Lehmann's and Ritz's bounds from two functions for a quartic single well

(a) A particle on the line has H = −d²/dx² + V with V = x⁴ − x/2 (ħ²/2m = 1). E₀ < E₁ < … are its levels. Enclose E₀ and E₁ with 2 × 2 matrices.
(b) As in (a), with V = x⁴ − x.
(c) As in (a), with V = x⁴ − 4x.

Bounds, including those on roots, are rounded outwards (lower ones down, upper ones up). Percentage gaps come from the rounded numbers as printed.

(a) The harmonic potential V₀ = 25x²/9 − 25x/54 has levels eₙ = (5/3)(2n + 1) − 25/1296. Since
  V − V₀ + 2 = x⁴ − 25x²/9 − x/27 + 2 = (x² − 7/5)² + (1/45)(x − 5/6)² + 199/8100 ≥ 0
min–max gives E₂ ≥ 10775/1296 − 2 = 8183/1296 > 25/4.

Put K = H − 25/4, and take χ₁ = φ = e^(−x²) and χ₂ = xφ. Then Kχ₁ = (x⁴ − 4x² − x/2 − 17/4)φ and Kχ₂ = (x⁵ − 4x³ − x²/2 − x/4)φ. Averaging over the normalized φ², x is Gaussian with mean 0 and variance 1/4, so ⟨x⟩ = 0, ⟨x²⟩ = 1/4, ⟨x³⟩ = 0, ⟨x⁴⟩ = 3/16, ⟨x⁵⟩ = 0, ⟨x⁶⟩ = 15/64, ⟨x⁷⟩ = 0, ⟨x⁸⟩ = 105/256, ⟨x⁹⟩ = 0 and ⟨x¹⁰⟩ = 945/1024. Then
  A₁₁ = (χ₁, Kχ₁) = ⟨x⁴ − 4x² − x/2 − 17/4⟩ = 3/16 − 1 − 17/4 = −81/16
  A₁₂ = (χ₁, Kχ₂) = ⟨x⁵ − 4x³ − x²/2 − x/4⟩ = −1/8
  A₂₂ = (χ₂, Kχ₂) = ⟨x⁶ − 4x⁴ − x³/2 − x²/4⟩ = 15/64 − 3/4 − 1/16 = −37/64
  B₁₁ = (Kχ₁, Kχ₁) = ⟨x⁸ − 8x⁶ − x⁵ + 15x⁴/2 + 4x³ + 137x²/4 + 17x/4 + 289/16⟩ = 105/256 − 15/8 + 45/32 + 137/16 + 289/16 = 6801/256
  B₁₂ = (Kχ₁, Kχ₂) = ⟨x⁹ − 8x⁷ − x⁶ + 23x⁵/2 + 4x⁴ + 73x³/4 + 9x²/4 + 17x/16⟩ = −15/64 + 3/4 + 9/16 = 69/64
  B₂₂ = (Kχ₂, Kχ₂) = ⟨x¹⁰ − 8x⁸ − x⁷ + 31x⁶/2 + 4x⁵ + 9x⁴/4 + x³/4 + x²/16⟩ = 945/1024 − 105/32 + 465/128 + 27/64 + 1/64 = 1753/1024
and the overlaps are S = [[1, 0], [0, 1/4]]. A is negative definite, with determinant 2981/1024.

Write E = 25/4 − s. Ritz's det(A + sS) = 0 is 256s² − 1888s + 2981 = 0, with roots of at least 5.085 and 2.289. Lehmann's det(B + sA) = 0 is 763136s² − 6227424s + 11617449 = 0, with roots of at most 5.274 and 2.887. The latter is Ritz's method for 1/K on the vectors Kχ, and gives lower bounds on E₀ and E₁, since K has no third negative level.

So 0.976 ≤ E₀ ≤ 1.165 and 3.363 ≤ E₁ ≤ 3.961, gaps of 6.8% and 22% of the numerical spacing. The uncertified numerical values are 1.0275 and 3.7956.

(b) The harmonic potential V₀ = 64x²/25 − 128x/125 has levels eₙ = (8/5)(2n + 1) − 64/625. Since
  V − V₀ + 17/10 = x⁴ − 64x²/25 + 3x/125 + 17/10 = (x² − 13/10)² + (1/25)(x + 3/10)² + 4/625 ≥ 0
min–max gives E₂ ≥ 4936/625 − 17/10 = 7747/1250 > 37/6.

Put K = H − 37/6, and take χ₁ = φ = e^(−x²) and χ₂ = xφ. Then Kχ₁ = (x⁴ − 4x² − x − 25/6)φ and Kχ₂ = (x⁵ − 4x³ − x² − x/6)φ. Averaging over the normalized φ², x is Gaussian with mean 0 and variance 1/4, so ⟨x⟩ = 0, ⟨x²⟩ = 1/4, ⟨x³⟩ = 0, ⟨x⁴⟩ = 3/16, ⟨x⁵⟩ = 0, ⟨x⁶⟩ = 15/64, ⟨x⁷⟩ = 0, ⟨x⁸⟩ = 105/256, ⟨x⁹⟩ = 0 and ⟨x¹⁰⟩ = 945/1024. Then
  A₁₁ = (χ₁, Kχ₁) = ⟨x⁴ − 4x² − x − 25/6⟩ = 3/16 − 1 − 25/6 = −239/48
  A₁₂ = (χ₁, Kχ₂) = ⟨x⁵ − 4x³ − x² − x/6⟩ = −1/4
  A₂₂ = (χ₂, Kχ₂) = ⟨x⁶ − 4x⁴ − x³ − x²/6⟩ = 15/64 − 3/4 − 1/24 = −107/192
  B₁₁ = (Kχ₁, Kχ₁) = ⟨x⁸ − 8x⁶ − 2x⁵ + 23x⁴/3 + 8x³ + 103x²/3 + 25x/3 + 625/36⟩ = 105/256 − 15/8 + 23/16 + 103/12 + 625/36 = 59713/2304
  B₁₂ = (Kχ₁, Kχ₂) = ⟨x⁹ − 8x⁷ − 2x⁶ + 35x⁵/3 + 8x⁴ + 55x³/3 + 13x²/3 + 25x/36⟩ = −15/32 + 3/2 + 13/12 = 203/96
  B₂₂ = (Kχ₂, Kχ₂) = ⟨x¹⁰ − 8x⁸ − 2x⁷ + 47x⁶/3 + 8x⁵ + 7x⁴/3 + x³/3 + x²/36⟩ = 945/1024 − 105/32 + 235/64 + 7/16 + 1/144 = 16201/9216
and the overlaps are S = [[1, 0], [0, 1/4]]. A is negative definite, with determinant 24997/9216.

Write E = 37/6 − s. Ritz's det(A + sS) = 0 is 2304s² − 16608s + 24997 = 0, with roots of at least 5.067 and 2.141. Lehmann's det(B + sA) = 0 is 57593088s² − 470093664s + 872464777 = 0, with roots of at most 5.309 and 2.854.

So 0.857 ≤ E₀ ≤ 1.100 and 3.312 ≤ E₁ ≤ 4.026, gaps of 8.5% and 25% of the numerical spacing. The uncertified numerical values are 0.9305 and 3.7819.

(c) The harmonic potential V₀ = 4x² − 4x has levels eₙ = 2(2n + 1) − 1. Since
  V − V₀ + 4 = x⁴ − 4x² + 4 = (x² − 2)² ≥ 0
min–max gives E₂ ≥ 9 − 4 = 5.

Put K = H − 5, and take χ₁ = φ = e^(−(x − 1/2)²) and χ₂ = xφ. Then Kχ₁ = (x⁴ − 4x² − 4)φ and Kχ₂ = (x⁵ − 4x³ − 2)φ. Averaging over the normalized φ², x is Gaussian with mean 1/2 and variance 1/4, so ⟨x⟩ = 1/2, ⟨x²⟩ = 1/2, ⟨x³⟩ = 1/2, ⟨x⁴⟩ = 5/8, ⟨x⁵⟩ = 13/16, ⟨x⁶⟩ = 19/16, ⟨x⁷⟩ = 29/16, ⟨x⁸⟩ = 191/64, ⟨x⁹⟩ = 655/128 and ⟨x¹⁰⟩ = 1187/128. Then
  A₁₁ = (χ₁, Kχ₁) = ⟨x⁴ − 4x² − 4⟩ = 5/8 − 2 − 4 = −43/8
  A₁₂ = (χ₁, Kχ₂) = ⟨x⁵ − 4x³ − 2⟩ = 13/16 − 2 − 2 = −51/16
  A₂₂ = (χ₂, Kχ₂) = ⟨x⁶ − 4x⁴ − 2x⟩ = 19/16 − 5/2 − 1 = −37/16
  B₁₁ = (Kχ₁, Kχ₁) = ⟨x⁸ − 8x⁶ + 8x⁴ + 32x² + 16⟩ = 191/64 − 19/2 + 5 + 16 + 16 = 1951/64
  B₁₂ = (Kχ₁, Kχ₂) = ⟨x⁹ − 8x⁷ + 12x⁵ − 2x⁴ + 16x³ + 8x² + 8⟩ = 655/128 − 29/2 + 39/4 − 5/4 + 8 + 4 + 8 = 2447/128
  B₂₂ = (Kχ₂, Kχ₂) = ⟨x¹⁰ − 8x⁸ + 16x⁶ − 4x⁵ + 16x³ + 4⟩ = 1187/128 − 191/8 + 19 − 13/4 + 8 + 4 = 1683/128
and the overlaps are S = [[1, 1/2], [1/2, 1/2]]. A is negative definite, with determinant 581/256.

Write E = 5 − s. Ritz's det(A + sS) = 0 is 64s² − 464s + 581 = 0, with roots of at least 5.64 and 1.609. Lehmann's det(B + sA) = 0 is 37184s² − 316144s + 579257 = 0, with roots of at most 5.831 and 2.672.

So −0.831 ≤ E₀ ≤ −0.640 and 2.328 ≤ E₁ ≤ 3.391, gaps of 4.8% and 27% of the numerical spacing. The uncertified numerical values are −0.7135 and 3.2552.